A donor with mass ratio 0.25 in a magnetic field of 1, m = −1: a lower bound from the local energy, built term by term

An electron moves at distance r from a charge 1 fixed at the origin, and at distance ρ from the z axis. Its mass is 0.25 along z and 1 across, so throughout, the z terms of ∇² and of products of gradients are divided by 0.25. A magnetic field of strength 1 is parallel to z. In the symmetric gauge, and with spin left out, it adds 1²/8 times the squared distance from the axis, and 1/2 times the angular momentum about it. E is the lowest level with angular momentum −1 about the z axis. In the crystal's effective atomic units
  H = −∇²/2 + V, with V = −1/r − 1/2 + ρ²/8.
A large variational calculation gives E ≈ 0.153380 (computed), and the continuum for this symmetry starts at 0.5. The task is to prove a lower bound without a basis set.

The configurations are 0 ≤ ρ ≤ r. The lowest state is unique and has no nodes beyond those that its symmetry forces, so it is χ times a function of r and ρ, where χ = x − iy. As ∇²χ = 0, ∇²(χf) = χΔf, where Δf = ∇²f + 2∇χ·∇f/χ. Then
  |∇r|² = 4 − 3ρ²/r², |∇ρ|² = 1, ∇r·∇ρ = ρ/r, Δr = 4/r + 3ρ²/r³, Δρ = 3/ρ.

The local energy of φ = χ exp(−S) is
  W = Hφ/φ = V + ΔS/2 − |∇S|²/2.
For any state ψ of this form, integration by parts gives ⟨ψ|H − W|ψ⟩ = ∫|∇ψ − ψ∇φ/φ|²/2 ≥ 0, so E ≥ inf W (Barta's inequality). Here S must be finite inside the region. It may have cusps, but no kink across a surface, which would add a delta function to W. W is concave in the coefficients of S, so optimizing them is a convex problem with one constraint for each configuration, and only a few constraints are active. Adding a multiple of f to S changes W at the rate Δf/2 − ∇S·∇f. It can raise the best bound by at most its coefficient times the sum of these rates, weighted by the active constraints' Lagrange multipliers. Limits are for ε → 0⁺. Where W diverges, the constraint is that its leading coefficient is not negative, and the rates are those of that coefficient. The rates use the printed coefficients. Multipliers and optimized values are only computed. The multipliers add up to 1, apart from those where W diverges, and negligible ones are left out. “Proved” means that W ≥ the bound, with its denominators cleared, was verified rigorously for all configurations by Bernstein subdivision. Proved bounds are rounded down, and the gaps and their percentages come from the bounds and E as printed.

Start with S = αr, for which
  W = (2α − 1)/r + 3αρ²/(2r³) − 2α² − 1/2 + 3α²ρ²/(2r²) + ρ²/8.
With α = 0.5, E ≥ −1 is proved, which leaves a gap of 1.2 to the computed E.
At the optimum, the active constraints are:
  (1) r = 2, ρ = 0 (along the axis): W = −2α² + α − 1, multiplier 1
  (2) r = ε, ρ = 0 (at the origin, along the axis): εW → 2α − 1, multiplier 0.5
Constraint (1) lies on ρ = 0, where
  W = (2α − 1)/r − 2α² − 1/2.

Each new term comes from a scan of simple ones, with constants sized from the variational wave function. Every candidate in turn is added, with all the coefficients roughly optimized, and one is picked by how much of the gap it closes, with a penalty for a long Δf. The other candidates shown are sampled afterwards, favouring those that gain, but leaving out any that beat it or nearly tie. Pairs of the candidates shown are tried too, though some may be skipped. A pair is kept only if it looks clearly better than those tried that include the term picked and have no tiny coefficient. The search also tries dropping a term that it added earlier, or changing any constant in it. These tries are reported only when they are adopted.

Round 1. About 60 candidates are tried for a term βf, including these:
  f = ρ⁴/(1 + r)⁴, Δf = 24ρ²/(1 + r)⁴ − 48ρ⁴/(r(1 + r)⁵) − 12ρ⁶/(r³(1 + r)⁵) − 60ρ⁶/(r²(1 + r)⁶) + 80ρ⁴/(1 + r)⁶.
  f = r²ρ²/(3 + r²), Δf = 8(9r² + 27ρ² + 6r⁴ − 3r²ρ² + 9ρ⁴ + r⁶)/(3 + r²)³.
  f = ρ⁴/r², Δf = 24ρ²/r² − 24ρ⁶/r⁶.
  f = ρ², Δf = 8.
With all the coefficients optimized again:
  f | rates at (1), (2) | weighted sum | best β | bound
  ρ⁴/(1 + r)⁴ | 0, 0 | 0 | no gain (meaning under about 1% of what is left to gain)
  r²ρ²/(3 + r²) | 2.3, 0 | 2.3 | 0.23 | −0.81
  ρ⁴/r² | 0, 0 | 0 | no gain
  ρ² | 4, 0 | 4 | 0.22 | −0.10
Keep ρ², so that S = αr + βρ².
With β = 0.224 and α = 0.5, E ≥ −0.11 is proved, which leaves a gap of 0.26.
At the optimum, the active constraints are:
  (1) r = 1, ρ = 0 (along the axis): W = −2α² + 2α + 4β − 3/2, multiplier 0.85
  (2) r = 5.4, ρ = 5 (at 68° to the axis): multiplier 0.15
  (3) r = ε, ρ = 0 (at the origin, along the axis): εW → 2α − 1, multiplier 0.16

Round 2. About 60 candidates are tried for a term γf, including these:
  f = ρ²/r, Δf = 8/r − 9ρ⁴/r⁵.
  f = ln(2 + r² − ρ²), Δf = 8(2 − r² + ρ²)/(2 + r² − ρ²)².
  f = ln(1 + r), Δf = 4/(r(1 + r)) + 3ρ²/(r³(1 + r)) − 4/(1 + r)² + 3ρ²/(r²(1 + r)²).
  f = ρ³/(10 + r)², Δf = 15ρ/(10 + r)² − 20ρ³/(r(10 + r)³) − 6ρ⁵/(r³(10 + r)³) − 18ρ⁵/(r²(10 + r)⁴) + 24ρ³/(10 + r)⁴.
  f = ρ, Δf = 3/ρ. It makes εW → 3γ/2 at r = 2 + ε, ρ = ε, so γ ≥ 0.
  f = ln(0.5 + ρ), Δf = 3/(ρ(0.5 + ρ)) − 1/(0.5 + ρ)². It makes εW → 3γ at r = 2 + ε, ρ = ε, so γ ≥ 0.
With all the coefficients optimized again:
  f | rates at (1), (2), (3) | weighted sum | best γ | bound
  ρ²/r | 4, −2.5, 4 | 3.7 | 0.084 | 0.106
  ln(2 + r² − ρ²) | −0.89, −0.73, 0 | −0.87 | no gain
  ln(1 + r) | −0.5, −0.36, 2 | −0.16 | no gain
  ρ³/(10 + r)² | 0, −0.58, 0 | −0.087 | no gain
  ρ | +∞, −2.4, +∞ | +∞ | 0.12 | 0.101
  ln(0.5 + ρ) | +∞, −0.45, +∞ | +∞ | 0.11 | 0.111
Keep ln(0.5 + ρ), so that S = αr + βρ² + γ ln(0.5 + ρ).
With γ = 0.1, β = 0.231 and α = 0.28, E ≥ 0.109 is proved, which leaves a gap of 0.044.
At the optimum, the active constraints are:
  (1) r = 1.91, ρ = 1.21 (at 39° to the axis): multiplier 0.82
  (2) r = 3.5, ρ = 3.5 (perpendicular to the axis): multiplier 0.18
Constraint (2) lies on r = ρ, where
  W = (7α − 2)/(2ρ) + 4β − 1/2 + ρ²/8 + 3γ/(2ρ(0.5 + ρ)) − γ/(2(0.5 + ρ)²) − (α + 2βρ + γ/(0.5 + ρ))²/2.

Round 3. About 60 candidates are tried for a term δf, including these:
  f = ρ²/(3 + r²), Δf = 8/(3 + r²) − 24ρ²/(3 + r²)² + 32r²ρ²/(3 + r²)³ − 24ρ⁴/(3 + r²)³.
  f = r²/(3 + r²), Δf = 24(6 − 2r² + 3ρ²)/(3 + r²)³.
  f = ρ²/(r(1 + r)), Δf = 8/(r(1 + r)) − 9ρ⁴/(r⁵(1 + r)) − 9ρ⁴/(r⁴(1 + r)²) + 8ρ²/(r(1 + r)³) − 6ρ⁴/(r³(1 + r)³).
  f = rρ²/(1 + r), Δf = (8r⁴ + 8r²ρ² + 3ρ⁴ + 16r⁵ + 9rρ⁴ + 8r⁶)/(r³(1 + r)³).
  f = ln(20 + r² − ρ²), Δf = 8/(20 + r² − ρ²) − 16r²/(20 + r² − ρ²)² + 16ρ²/(20 + r² − ρ²)².
  f = ρ.
With all the coefficients optimized again:
  f | rates at (1), (2) | weighted sum | best δ | bound
  ρ²/(3 + r²) | 0.27, −0.37 | 0.15 | 0.11 | 0.121
  r²/(3 + r²) | −0.18, −0.11 | −0.17 | −0.090 | 0.116
  ρ²/(r(1 + r)) | 0.51, −0.31 | 0.36 | 0.087 | 0.132
  rρ²/(1 + r) | 1.4, −7.7 | −0.24 | −0.073 | 0.120
  ln(20 + r² − ρ²) | 0.029, 0.2 | 0.060 | 0.19 | 0.116
  ρ | 0.44, −1.5 | 0.091 | 0.028 | 0.112
Keep ρ²/(r(1 + r)), so that S = αr + βρ² + γ ln(0.5 + ρ) + δρ²/(r(1 + r)).
With δ = 0.09, γ = 0.03, β = 0.2254 and α = 0.29, E ≥ 0.131 is proved, which leaves a gap of 0.022.
At the optimum, the active constraints are:
  (1) r = 2.39, ρ = 2.39 (perpendicular to the axis): multiplier 0.51
  (2) r = 2.16, ρ = 1.02 (at 28° to the axis): multiplier 0.49

Round 4. About 60 candidates are tried for a term ηf, including these:
  f = ρ²/(10 + r), Δf = 8/(10 + r) − 8ρ²/(r(10 + r)²) − 3ρ⁴/(r³(10 + r)²) − 6ρ⁴/(r²(10 + r)³) + 8ρ²/(10 + r)³.
  f = ρ⁴/(r³(3 + r)), Δf = 24ρ²/(r³(3 + r)) + 12ρ⁴/(r⁵(3 + r)) − 45ρ⁶/(r⁷(3 + r)) + 12ρ⁴/(r⁴(3 + r)²) − 21ρ⁶/(r⁶(3 + r)²) + 8ρ⁴/(r³(3 + r)³) − 6ρ⁶/(r⁵(3 + r)³).
  f = r²/(3 + r²).
  f = ρ³/(1 + r), Δf = 15ρ/(1 + r) − 10ρ³/(r(1 + r)²) − 3ρ⁵/(r³(1 + r)²) − 6ρ⁵/(r²(1 + r)³) + 8ρ³/(1 + r)³.
  f = ln(1 + ρ²), Δf = 8/(1 + ρ²) − 4ρ²/(1 + ρ²)².
  f = ln(10 + r), Δf = 4/(r(10 + r)) + 3ρ²/(r³(10 + r)) − 4/(10 + r)² + 3ρ²/(r²(10 + r)²).
  f = ρ⁴/(3 + r²), Δf = 24ρ²/(3 + r²) − 32ρ⁴/(3 + r²)² + 32r²ρ⁴/(3 + r²)³ − 24ρ⁶/(3 + r²)³.
With all the coefficients optimized again:
  f | rates at (1), (2) | weighted sum | best η | bound
  ρ²/(10 + r) | −0.243, 0.218 | −0.017 | −0.30 | 0.1350
  ρ⁴/(r³(3 + r)) | −0.63, 0.24 | −0.20 | −0.043 | 0.1379
  r²/(3 + r²) | −0.049, −0.26 | −0.15 | −0.068 | 0.1389
  ρ³/(1 + r) | −3.0, 1.8 | −0.65 | −0.0064 | 0.1355
  ln(1 + ρ²) | −0.64, 0.82 | 0.075 | 0.015 | 0.1327
  ln(10 + r) | 0.0031, −0.019 | −0.0077 | −1.3 | 0.1382
  ρ⁴/(3 + r²) | −3.7, 1.2 | −1.3 | −0.0035 | 0.1360
Keep r²/(3 + r²), so that S = αr + βρ² + γ ln(0.5 + ρ) + δρ²/(r(1 + r)) + ηr²/(3 + r²).
With η = −0.07, δ = 0.07, γ = 0.05, β = 0.2253 and α = 0.302, E ≥ 0.1383 is proved, which leaves a gap of 0.015.

In all, S = 0.302r + 0.2253ρ² + 0.05 ln(0.5 + ρ) + 0.07ρ²/(r(1 + r)) − 0.07r²/(3 + r²)
gives E ≥ 0.1383. The gap is 1.3% of the first one, and 4.4% of the binding energy. Optimized, all the terms give 0.1389, and leaving out one that was added earlier would give:
  without ρ²: −0.25
  without ln(0.5 + ρ): 0.120
  without ρ²/(r(1 + r)): 0.116